Eight protons and eight neutrons in the 0g9/2 shell with a delta force: bounds on the lowest T = 0 level

Eight protons and eight neutrons occupy one j = 9/2 orbit, a finite basis of 20 states, as in the simplest model of ⁹⁶Cd on a ⁸⁰Zr core. In MeV,
H = −2 n₀ − 2.06 n₁ − 0.48 n₂ − 0.9 n₃ − 0.25 n₄ − 0.73 n₅ − 0.15 n₆ − 0.8 n₇ − 0.08 n₈ − 1.45 n₉,
where n_J counts the pairs of angular momentum J = 0, …, 9 (isospin 1 for even J, 0 for odd). The pair energies are those of an attractive contact force whose spin-triplet strength is 2 times its singlet strength, scaled and rounded. Bound E, the lowest of the 57 levels with isospin T = 0 and any total spin I.

After allowing for any numerical error, bounds are rounded outwards (lower ones down, upper ones up), and the certificate's collected terms down. Gaps and percentages come from the printed numbers.

⟨H⟩ depends only on the mean n_J ≥ 0, so minimizing it under any conditions that every state obeys bounds E from below. There are 16·15/2 = 120 pairs, so E ≥ 120·(−2.06) = −247.2. Written as a sum over pairs, T² fixes Y = n₀ + n₂ + n₄ + n₆ + n₈ at T(T + 1)/2 + 3·16·14/8 = 84. These sum rules give −242.16, at n₀ = 84 and n₁ = 36.

The square of the rank-k multipole operator (k = 1, …, 9) can't be negative. Recoupled into pairs, it is G_k = 16 + 2 Σ R_k(J) n_J ≥ 0, with R_k(J) = −10(−1)^J{9/2 9/2 J; 9/2 9/2 k} (a 6j symbol). The isovector one (k ≥ 1) is G′_k = 48 + 2 (Σ_(J even) − 3 Σ_(J odd)) R_k(J) n_J ≥ 0. The four holes form pairs too. In a channel of w = 2J + 1 (singlet) or 3(2J + 1) (triplet) states, reordering the operators counts h_J = n_J + w(1 − 2·16/20) ≥ 0 of them, so n₀ ≥ 9/5, n₁ ≥ 9/5, n₂ ≥ 9, n₃ ≥ 21/5, n₄ ≥ 81/5, n₅ ≥ 33/5, n₆ ≥ 117/5, n₇ ≥ 9, n₈ ≥ 153/5 and n₉ ≥ 57/5. The SO(5) quasi-spin Casimir gives n₀ = [(16 − v)(10 − v)/4 + t(t + 1)]/10 at seniority v and reduced isospin t. State counting allows (v, t) = (0, 0), (2, 1) and (4, 0), with n₀ = 4, 3 and 9/5, so n₀ ≤ 4.

Of these 29 inequalities the minimum violates 17. Each step imposes the violated one that raises the bound most. Only the closest runners-up are named, and bounds come from the unrounded minima.
1. G′₉ = 48 − (92378 n₀ + 226746 n₁ + 50388 n₂ + 81396 n₃ + 11628 n₄ + 11628 n₅ + 969 n₆ + 513 n₇ + 19 n₈ + 3 n₉)/46189 is −297 there. Imposing G′₉ ≥ 0 gives E ≥ −108.03, at n₀ ≈ 23.36, n₆ ≈ 60.64 and n₉ = 36. In its place, n₀ ≤ 4 would give −120.56, G₅ (which was −180) would give −135.73 and G₃ (which was −207) would give −138.68.
2. Imposing n₀ ≤ 4 gives E ≥ −85.65, at n₀ = 4, n₂ ≈ 23.66, n₄ ≈ 56.34 and n₉ = 36. In its place, G₉ (which was −32) would give −88.57, G′₁ (which was −194) would give −89.60 and G₇ (which was −66) would give −94.28.
3. G′₁ = 48 − (198 n₀ − 570 n₁ + 174 n₂ − 450 n₃ + 118 n₄ − 234 n₅ + 30 n₆ + 78 n₇ − 90 n₈ + 486 n₉)/99 is −245 there. Imposing G′₁ ≥ 0 gives E ≥ −72.80, at n₀ = 4, n₁ ≈ 8.06, n₆ ≈ 18.17, n₈ ≈ 61.83 and n₉ ≈ 27.94. In its place, n₇ ≥ 9 would give −79.77.
4. G₅ = 16 − (858 n₀ + 338 n₁ − 247 n₂ − 387 n₃ − 17 n₄ + 339 n₅ + 104 n₆ − 376 n₇ + 204 n₈ − 36 n₉)/429 is −29.8 there. Imposing G₅ ≥ 0 gives E ≥ −67.42, at n₀ = 4, n₁ ≈ 0.279, n₂ ≈ 17.15, n₃ ≈ 11.29, n₈ ≈ 62.85 and n₉ ≈ 24.43. In its place, G′₂ (which was −118) would give −67.87.
5. Imposing n₅ ≥ 33/5 gives E ≥ −65.57, at n₀ = 4, n₂ = 628/33, n₃ = 379/39, n₅ = 33/5, n₆ = 311/15, n₈ ≈ 40.24 and n₉ ≈ 19.68. In its place, G′₅ (which was −16) would give −66.37.
6. Imposing n₁ ≥ 9/5 gives E ≥ −64.90, at n₀ = 4, n₁ = 9/5, n₂ ≈ 7.90, n₃ ≈ 10.99, n₅ = 33/5, n₆ ≈ 72.10, n₇ ≈ 0.324 and n₉ ≈ 16.28. In its place, n₇ ≥ 9 would give −64.96.
7. Imposing n₄ ≥ 81/5 gives E ≥ −64.87, at n₀ = 4, n₁ = 9/5, n₂ ≈ 4.02, n₃ ≈ 11.30, n₄ = 81/5, n₅ = 33/5, n₆ ≈ 53.82, n₈ ≈ 5.96 and n₉ ≈ 16.30. In its place, G₆ (which was −46) would give −64.87.
8. Imposing n₇ ≥ 9 gives E ≥ −64.67, at n₀ = 4, n₁ ≈ 2.27, n₂ ≈ 15.81, n₃ ≈ 3.27, n₄ = 81/5, n₅ = 33/5, n₇ = 9, n₈ ≈ 47.99 and n₉ ≈ 14.86. In its place, G′₂ (which was −68) would give −64.85.
9. Imposing n₃ ≥ 21/5 gives E ≥ −64.27, at n₀ = 4, n₁ ≈ 3.33, n₂ ≈ 8.91, n₃ = 21/5, n₄ = 81/5, n₅ = 33/5, n₆ ≈ 31.81, n₇ = 9, n₈ ≈ 23.08 and n₉ ≈ 12.87. In its place, G₉ (which was −7.1) would give −64.36.
10. G₁ = 16 − (198 n₀ + 190 n₁ + 174 n₂ + 150 n₃ + 118 n₄ + 78 n₅ + 30 n₆ − 26 n₇ − 90 n₈ − 162 n₉)/99 is −10.2 there. Imposing G₁ ≥ 0 gives E ≥ −64.25, at n₀ = 4, n₁ = 144/55, n₂ ≈ 12.39, n₃ = 21/5, n₄ = 81/5, n₅ = 33/5, n₆ ≈ 17.86, n₇ = 9, n₈ ≈ 33.55 and n₉ = 747/55. In its place, n₈ ≥ 153/5 would give −64.26.
11. G₃ = 16 − (6006 n₀ + 4550 n₁ + 2093 n₂ − 555 n₃ − 2429 n₄ − 2709 n₅ − 1120 n₆ + 1568 n₇ + 2940 n₈ − 1764 n₉)/3003 is −7.7 there. Imposing G₃ ≥ 0 gives E ≥ −63.32, at n₀ = 134/35, n₁ = 144/55, n₂ ≈ 9.81, n₃ = 21/5, n₄ = 81/5, n₅ = 33/5, n₆ ≈ 23.95, n₇ = 9, n₈ ≈ 30.21 and n₉ = 747/55. In its place, n₆ ≥ 117/5 would give −63.45.
12. Imposing n₈ ≥ 153/5 gives E ≥ −63.31, at n₀ = 134/35, n₁ = 144/55, n₂ ≈ 9.65, n₃ = 21/5, n₄ ≈ 16.99, n₅ = 33/5, n₆ ≈ 22.93, n₇ = 9, n₈ = 153/5 and n₉ = 747/55.
13. Imposing n₆ ≥ 117/5 gives E ≥ −63.18, at n₀ = 4, n₁ ≈ 2.3029, n₂ ≈ 9.5466, n₃ ≈ 4.5201, n₄ ≈ 16.4534, n₅ = 33/5, n₆ = 117/5, n₇ = 9, n₈ = 153/5 and n₉ ≈ 13.5771.
14. G₉ = 16 − (92378 n₀ − 75582 n₁ + 50388 n₂ − 27132 n₃ + 11628 n₄ − 3876 n₅ + 969 n₆ − 171 n₇ + 19 n₈ − n₉)/46189 is −0.049 there. Imposing G₉ ≥ 0 gives E ≥ −63.17, at n₀ ≈ 3.98, n₁ ≈ 2.33, n₂ ≈ 9.56, n₃ ≈ 4.49, n₄ ≈ 16.46, n₅ = 33/5, n₆ = 117/5, n₇ = 9, n₈ = 153/5 and n₉ ≈ 13.58. In its place, G₇ (which was −0.028) would give −63.17.
Now all 29 hold, and G′₉, n₀ ≤ 4, n₁ ≥ 9/5, n₄ ≥ 81/5, n₃ ≥ 21/5 and G₁ are no longer tight. For a certificate, subtract the conditions with rounded multipliers, collect terms, and give all 120 pairs the lowest coefficient:
H ≥ H − 0.031254 G′₁ − 0.43585 G₅ − 0.78241 h₅ − 0.49126 h₇ − 0.2844 G₃ − 0.83203 h₈ − 0.31424 h₆ − 0.021127 G₉ − 1.0455 (Y − 84)
≥ 116.85835 − 1.50024 n₀ − 1.50022 n₁ − 1.50025 n₂ − 1.50022 n₃ − 1.50024 n₄ − 1.50020 n₅ − 1.50024 n₆ − 1.50022 n₇ − 1.50025 n₈ − 1.50021 n₉
≥ 116.85835 − 120·1.50025 ≥ −63.18. The unrounded certificate, which isn't printed, proves the stronger −63.17.
Leaving out one group at a time, the linear program falls to −64.23 without the hole pairs, to −63.94 without the odd-rank G_k and to −63.23 without the G′_k, and can spare seniority or the even-rank G_k.

Trial states in this sector bound E from above. The one of seniority 0, with n_J ≈ 4.00, 1.96, 9.09, 4.58, 16.36, 7.20, 23.64, 9.82, 30.91, 12.44, gives E ≤ −61.78. The best T = 0 vector in 145 determinants (80 ms), with n_J ≈ 3.65, 2.41, 9.69, 4.38, 16.51, 6.78, 23.53, 9.32, 30.62, 13.11, gives E ≤ −62.37. The best vector's excess of 0.81 MeV over −63.18 comes from the certificate's terms (multiplier times value in the unrounded state), led by 0.43585·0.649 for G₅ (35%), 0.49126·0.321 for h₇ (19%), 0.78241·0.175 for h₅ (17%), 0.031254·2.80 for G′₁ (11%) and 0.2844·0.203 for G₃ (7%). The other 11% is rounding and smaller terms.

For O of the form a†a†a† (T1) or a†a†a (T2), the three-body terms of O†O + OO† ≥ 0 cancel, which leaves 49 matrix conditions on the n_J, of size ≤ 10. Step 14 violates 16, above all T2 at rank 11/2 and isospin 1/2. With all 49, a minimum (uncertified) has n_J ≈ 3.62, 2.45, 9.78, 4.39, 16.57, 6.72, 23.40, 9.21, 30.63, 13.23.
conditions | E ≥ | gap | time
sum rules | −242.16 | 4022% | <1 ms
linear program | −63.17 | 18% | 5 ms
+ T1 | −63.17 | 18% | 30 ms
+ T2 | −62.50 | 2.9% | 80 ms
Gaps to the upper bound are shares of the 4.47 MeV of binding below −57.90, the mean energy of all T = 0 states. So −62.50 ≤ E ≤ −62.37 MeV, with the lower bound from the T2 row, whose own certificate isn't printed.

For 16 nucleons, each isospin has its own value of Y, and so its own two lower bounds and upper bound:
T | levels | linear program | + T1, T2 | E ≤
0 | 57 | −63.17 | −62.50 | −62.37
1 | 70 | −60.34 | −60.28 | −59.13
2 | 18 | −57.97 | −57.97 | −57.96
This proves that T = 0 lies lowest, by at least 2.09 MeV.